Which solvable potential comes closest to a charge screened by an exponential cloud?

In the continuum in three dimensions, H = −½∇² + V(r) in atomic units, with V(r) = −(1/r + 0.5)e^(−r). With n radial nodes, bound the level (n = 0, ℓ = 0) by pointwise comparison with solvable potentials. Errors, in brackets, are relative to the binding energy.

Bounds are rounded outwards (lower ones down, upper ones up). Errors and the gap come from the printed numbers.

Let U be V plus the centrifugal term. If U − W ≥ c everywhere, min–max puts each level above c plus W's level, and U − W ≤ c puts it below. Each c is proved in interval arithmetic, for rounded parameters. Only some of the forms tried are listed. On each side the last is the best, leaving aside any that barely improves on a simpler one. Errors are measured from the middle of the node count's interval.

For n = 0, ℓ = 0, U = −(1/r + 0.5)e^(−r), and a validated node count gives −0.10359 < E < −0.10358.
- The Eckart form, W = ½[s(s − 1)α²/sinh²(αr) − bα coth(αr)], has the level ½[−b²/(2n + 2s)² − α²(n + s)²] if b > 2α(n + s)². With α = 0.57, s = 1 and b = 2.05: W = −0.58425 coth(0.57r) and U − W ≥ 0.58179, tightest at r ≈ 1.1. Adding ½[−(2.05/2)² − 0.57²] ≈ −0.68776 gives E ≥ −0.1060 (2.3%).
- The Coulomb form, W = ½[s(s − 1)/r² − b/r], has the level ½[−b²/(2n + 2s)²]. With s = 1 and b = 1.79: W = −0.895/r and U − W ≤ 0.3447, tightest at r ≈ 1.1. Adding ½[−(1.79/2)²] ≈ −0.4005 gives E ≤ −0.055 (47%).
- Eckart, with α = 0.56, s = 1.01 and b = 2.06: W = 0.00158368/sinh²(0.56r) − 0.5768 coth(0.56r) and U − W ≤ 0.5792, tightest at r ≈ 1.2. Adding ½[−(2.06/2.02)² − 0.5656²] ≈ −0.67995 gives E ≤ −0.1007 (2.8%).
- From above, the search found no gain from moving s away from 1 in the Coulomb form.
The gap is 5.1%. This is how far the two best curves lie from U:
r | 0.32 | 0.77 | 1.6 | 3.1 | 5.3
probability inside r | 2% | 15% | 49% | 85% | 98%
Eckart, below | 0.02449 | 0.00095 | 0.00019 | 0.00053 | 0.00181
Eckart, above | 0.00715 | 0.00047 | 0.00040 | 0.00269 | 0.00280